Barta's rule for the spin-1/2 XXZ model on a strip of four triangles

The bonds ⟨ij⟩ are 1–2, 1–3, 2–3, 2–4, 3–4, 3–5, 4–5, 4–6, 5–6. H = Σ J [SᵢˣSⱼˣ + SᵢʸSⱼʸ + Δ SᵢᶻSⱼᶻ], in the sector whose total Sᶻ is N below its maximum. Does Barta's rule, that E₀ ≥ min Hψ/ψ for positive ψ, apply to the lowest level E₀ of the sector named? Enclose that level.
  (a) N = 3; J = 4; Δ = 0; odd under the site swap (1 6)(2 5)(3 4) and odd under ↑ ↔ ↓
  (b) N = 3; J = 4; Δ = 1; odd under the site swap (1 6)(2 5)(3 4) and odd under ↑ ↔ ↓

Bounds are rounded outwards (lower ones down, upper ones up). Percentages come from the rounded numbers as printed.

(a) The amplitudes (with their weights) are ψ₁ on ↓↓↓↑↑↑ (2), ψ₂ on ↓↓↑↓↑↑ (2), ψ₃ on ↓↓↑↑↓↑ (4), ψ₄ on ↓↓↑↑↑↓ (4), ψ₅ on ↓↑↓↑↓↑ (2), ψ₆ on ↓↑↓↑↑↓ (4), ψ₇ on ↓↑↑↓↓↑ (2). The weight w counts the configurations that share an amplitude, up to a sign. H is symmetric for the squared norm Σ wψ², and ⟨H⟩ = Σ wψ(Hψ)/Σ wψ². Now
  (Hψ)₁ = 2ψ₂ + 4ψ₃
  (Hψ)₂ = 2ψ₁ + 4ψ₃ + 4ψ₄
  (Hψ)₃ = 2ψ₁ + 2ψ₂ + 2ψ₄ + 2ψ₅ + 2ψ₆ + 2ψ₇
  (Hψ)₄ = 2ψ₂ + 2ψ₃ − 2ψ₇
  (Hψ)₅ = 4ψ₃ + 4ψ₆ + 2ψ₇
  (Hψ)₆ = 2ψ₃ + 2ψ₅ − 2ψ₆ − 2ψ₇
  (Hψ)₇ = 4ψ₃ − 4ψ₄ + 2ψ₅ − 4ψ₆
The rule needs every off-diagonal element of H to be negative or zero. Around ψ₂ → ψ₁ → ψ₃ → ψ₂ the elements are 2, 4, 2. An odd number are positive, and changing the signs of amplitudes keeps the elements' product. So they cannot all be made negative, and the rule does not apply.

For an upper bound, ψ = (2, 0, −4, 3, −2, 5, 7) has Hψ = (−16, 0, 30, −22, 18, −36, −52) and ⟨H⟩ = (−64 − 480 − 264 − 72 − 720 − 728)/(8 + 64 + 36 + 8 + 100 + 98) = −1164/157 ≤ −7.4140. Yet (1, 2, 3, 1, 3, 1, 1) goes to (16, 18, 18, 8, 18, 8, 10), from which the rule would give the false E₀ ≥ 6.

Making every off-diagonal element negative can only lower E₀, as replacing ψ by |ψ| shows, and then the rule holds. That matrix maps (3, 4, 5, 3, 5, 4, 6) to (−28, −38, −50, −30, −48, −40, −58), so E₀ ≥ −10. Completing squares keeps the signs:
  ⟨ψ|H + 8|ψ⟩ = (4ψ₁ + ψ₂ + 2ψ₃)² + (1/15)(15ψ₂ + 6ψ₃ + 8ψ₄)² + (2/195)(9ψ₃ + 52ψ₄ − 15ψ₇)² + (8/3)(ψ₃ + ψ₅ + 3ψ₆ − ψ₇)² + (2/15)(4ψ₃ + 10ψ₅ + 5ψ₇)² + (1/325)(61ψ₃ + 50ψ₇)² + (213/25)ψ₃² ≥ 0,
so E₀ ≥ −8.

Hence −8 ≤ E₀ ≤ −7.4140, a gap of 7.9% of the trial energy's depth below the best unsymmetrized configuration (at 0). Numerically (uncertified) E₀ ≈ −7.4245, so the lower bound has 98% of the slack.

(b) Now
  (Hψ)₁ = 3ψ₁ + 2ψ₂ + 4ψ₃
  (Hψ)₂ = 2ψ₁ − ψ₂ + 4ψ₃ + 4ψ₄
  (Hψ)₃ = 2ψ₁ + 2ψ₂ − 3ψ₃ + 2ψ₄ + 2ψ₅ + 2ψ₆ + 2ψ₇
  (Hψ)₄ = 2ψ₂ + 2ψ₃ − ψ₄ − 2ψ₇
  (Hψ)₅ = 4ψ₃ − ψ₅ + 4ψ₆ + 2ψ₇
  (Hψ)₆ = 2ψ₃ + 2ψ₅ − 5ψ₆ − 2ψ₇
  (Hψ)₇ = 4ψ₃ − 4ψ₄ + 2ψ₅ − 4ψ₆ − 5ψ₇
Around ψ₂ → ψ₁ → ψ₃ → ψ₂ the elements are 2, 4, 2, so again the rule does not apply.

For an upper bound, ψ = (1, 0, −3, 2, −2, 4, 7) has Hψ = (−9, −2, 33, −22, 20, −44, −75) and ⟨H⟩ = (−18 − 396 − 176 − 80 − 704 − 1050)/(2 + 36 + 16 + 8 + 64 + 98) = −303/28 ≤ −10.8214. Yet (3, 3, 3, 1, 3, 1, 1) goes to (27, 19, 15, 9, 15, 5, 5), from which the rule would give the false E₀ ≥ 5.

With its off-diagonal elements made negative, H maps (3, 5, 7, 4, 6, 6, 10) to (−29, −55, −89, −48, −78, −76, −130), so E₀ ≥ −13. Better,
  ⟨ψ|H + 11|ψ⟩ = (4/7)(7ψ₁ + ψ₂ + 2ψ₃)² + (8/119)(17ψ₂ + 6ψ₃ + 7ψ₄)² + (4/663)(11ψ₃ + 78ψ₄ − 17ψ₇)² + (8/3)(ψ₃ + ψ₅ + 3ψ₆ − ψ₇)² + (4/39)(4ψ₃ + 13ψ₅ + 5ψ₇)² + (4/1911)(95ψ₃ + 49ψ₇)² + (2144/637)ψ₃² ≥ 0,
so E₀ ≥ −11.

Hence −11 ≤ E₀ ≤ −10.8214, a gap of 3.1% of the trial energy's depth below the best unsymmetrized configuration (at −5). Numerically E₀ ≈ −10.8349, so the lower bound has 92% of the slack.